Ground-state phase diagram of the hard-core lattice gas on the flattened diamond lattice

The infinite flattened diamond lattice has sites (0,0,0), (1,1,1), repeated with periods (0,0,4), (2,0,2) and (0,2,2), with metric R² = 7x² + 7y² + z². Each site has an occupation n = 0 or 1, and H = Σ V nᵢnⱼ − Σ μ nᵢ, counting each pair once, with couplings labelled by symmetry class. No two particles may form a pair of class 1 or 2.

class | R² | example | pairs per site
1 | 15 | (0,0,0) to (1,1,1) | 2
2 | 16 | (0,0,0) to (0,0,4) | 1
3 | 23 | (0,0,0) to (−1,1,3) | 2
4 | 32 | (0,0,0) to (2,0,2) | 4
5 | 39 | (0,0,0) to (1,1,5) | 2

Bound the ground-state energy per site, E₀, for all real V₃, V₄, V₅ and μ.

With spatial averages θ = ⟨n⟩ and P = ⟨nᵢnⱼ⟩, the energy per site is E = −μθ + 2V₃P₃ + 4V₄P₄ + 2V₅P₅. An inequality that holds in every state of a small cluster can be averaged over all the cluster's symmetry images. That makes it a linear constraint on these moments in any configuration, periodic or not. Below, a, b, c, … are the values on a cluster's sites, in order, and brackets give the classes of their pairs.

On the triangle a (0,0,0), b (2,0,2), c (0,0,4) [ac excluded; ab, bc in class 4], the integer N = a−b+c has ⟨N⟩ = θ and ⟨N²⟩ = 3θ − 4P₄, so N(N−1) ≥ 0 gives L₁ = θ − 2P₄ ≥ 0.
On the triangle a (1,1,−3), b (0,0,0), c (2,0,2) [ab in 3; bc in 4; ac in 5], (b+c−a)(b+c−a−1) ≥ 0 gives L₂ = θ − P₃ + P₄ − P₅ ≥ 0.
On the sites of L₂, (a+b−c)(a+b−c−1) ≥ 0 gives L₃ = θ + P₃ − P₄ − P₅ ≥ 0.
On the parallelogram a (0,0,0), b (1,1,1), c (0,0,4), d (1,1,5) [ab, ac, bd, cd excluded; bc in 3; ad in 5], N = a+b+c+d has ⟨N⟩ = 4θ and ⟨N²⟩ = 4θ + 2P₃ + 2P₅, so (N−1)(N−2) ≥ 0 gives L₄ = 1 − 4θ + P₃ + P₅ ≥ 0.
On a (0,0,0), b (1,1,1), c (2,0,2), d (1,−1,3), e (0,0,4) [ab, ae, bc, cd, de excluded; ad, be in 3; ac, bd, ce in 4], N = a+b+c+d+e has ⟨N⟩ = 5θ and ⟨N²⟩ = 5θ + 4P₃ + 6P₄, so (N−1)(N−2) ≥ 0 gives L₅ = 1 − 5θ + 2P₃ + 3P₄ ≥ 0.
On a (1,−1,−1), b (0,0,0), c (1,1,1), d (2,0,2), e (1,−1,3), f (0,0,4) [ab, ae, bc, bf, cd, de, ef excluded; ad, cf in 3; ac, bd, ce, df in 4; af in 5], L₆ = ⟨af(1−c)(1−d) + c(1−a)(1−e)(1−f) + d(1−a)(1−b)(1−f)⟩ = 2θ − 2P₃ − 4P₄ + P₅ ≥ 0.
On a (1,−1,−1), b (0,0,0), c (1,1,1), d (2,0,2), e (1,−1,3), f (0,0,4) [ab, ae, bc, bf, cd, de, ef excluded; ad, be, cf in 3; ac, bd, ce, df in 4; af in 5], N = a+b+c+d+e+f has ⟨N⟩ = 6θ and ⟨N²⟩ = 6θ + 6P₃ + 8P₄ + 2P₅, so (N−1)(N−2) ≥ 0 gives L₇ = 1 − 6θ + 3P₃ + 4P₄ + P₅ ≥ 0.

These, with the obvious P₃ ≥ 0, P₄ ≥ 0 and P₅ ≥ 0, enclose a polytope with 7 vertices. As E is linear, its least value at a vertex bounds E₀ from below.

vertex | k with Lₖ = 0 | θ | P₃ | P₄ | P₅ | E
I | 1, 2, 3, 6 | 0 | 0 | 0 | 0 | 0
II | 1, 4, 6, 7 | 1/4 | 0 | 1/8 | 0 | (2V₄ − μ)/4
III | 2, 4, 5, 6, 7 | 1/3 | 1/3 | 0 | 0 | (2V₃ − μ)/3
IV | 7 | 1/6 | 0 | 0 | 0 | −μ/6
V | 1, 2, 3, 4, 5, 6 | 2/5 | 1/5 | 1/5 | 2/5 | (2V₃ + 4V₄ + 4V₅ − 2μ)/5
VI | 2, 3, 5, 7 | 1/5 | 0 | 0 | 1/5 | (2V₅ − μ)/5
VII | 1, 3, 4, 5, 7 | 2/7 | 0 | 1/7 | 1/7 | (4V₄ + 2V₅ − 2μ)/7

Periodic structures realize these:
I: the empty lattice.
II: particles only where x + y − z ≡ 0 mod 8 (4-site cell, space group Cm).
III: particles only where z ≡ 0 mod 3 (6-site cell, space group I4₁/amd).
IV: particles only where z ≡ 1 mod 6 (6-site cell, space group I-4m2).
V: particles only where z ≡ 0, 2 mod 5 (10-site cell, space group I4₁/amd).
VI: particles only where z ≡ 0 mod 5 (10-site cell, space group I4₁/amd).
VII: particles only where z ≡ 0, 2 mod 7 (14-site cell, space group I4₁/amd).

As all 7 are realized, the bound is always exact. A realized vertex is a ground state wherever no adjacent vertex (in brackets) is lower, for example:
V: μ ≥ V₃ + 2V₄ + 2V₅ (I), 3μ ≥ 8V₃ + 6V₄ + 16V₅ (II), 4V₃ + μ ≥ 12V₄ + 12V₅ (III), μ ≥ 2V₃ + 4V₄ + 2V₅ (VI), 2μ ≥ 7V₃ + 4V₄ + 9V₅ (VII).
VI: μ ≥ 2V₅ (I), 5V₃ ≥ 3V₅ + μ (III), μ ≥ 12V₅ (IV), 2V₃ + 4V₄ + 2V₅ ≥ μ (V), 20V₄ ≥ 4V₅ + 3μ (VII).
VII: μ ≥ 2V₄ + V₅ (I), μ ≥ 2V₄ + 8V₅ (II), 14V₃ ≥ 12V₄ + 6V₅ + μ (III), 7V₃ + 4V₄ + 9V₅ ≥ 2μ (V), 4V₅ + 3μ ≥ 20V₄ (VI).

The last table starts from the box in which each moment has its own range, and admits the Lₖ by cluster size. It counts the region's vertices and those that a structure realizes. The searches whose results were kept took 0.06 s, with candidate clusters and inequalities already listed.

inequalities | vertices | realized | relative volume
none | 16 | 1 | 3170
up to 3 sites | 10 | 1 | 275
up to 4 sites | 8 | 5 | 3.03
up to 5 sites | 9 | 6 | 2.40
up to 6 sites | 7 | 7 | 1.00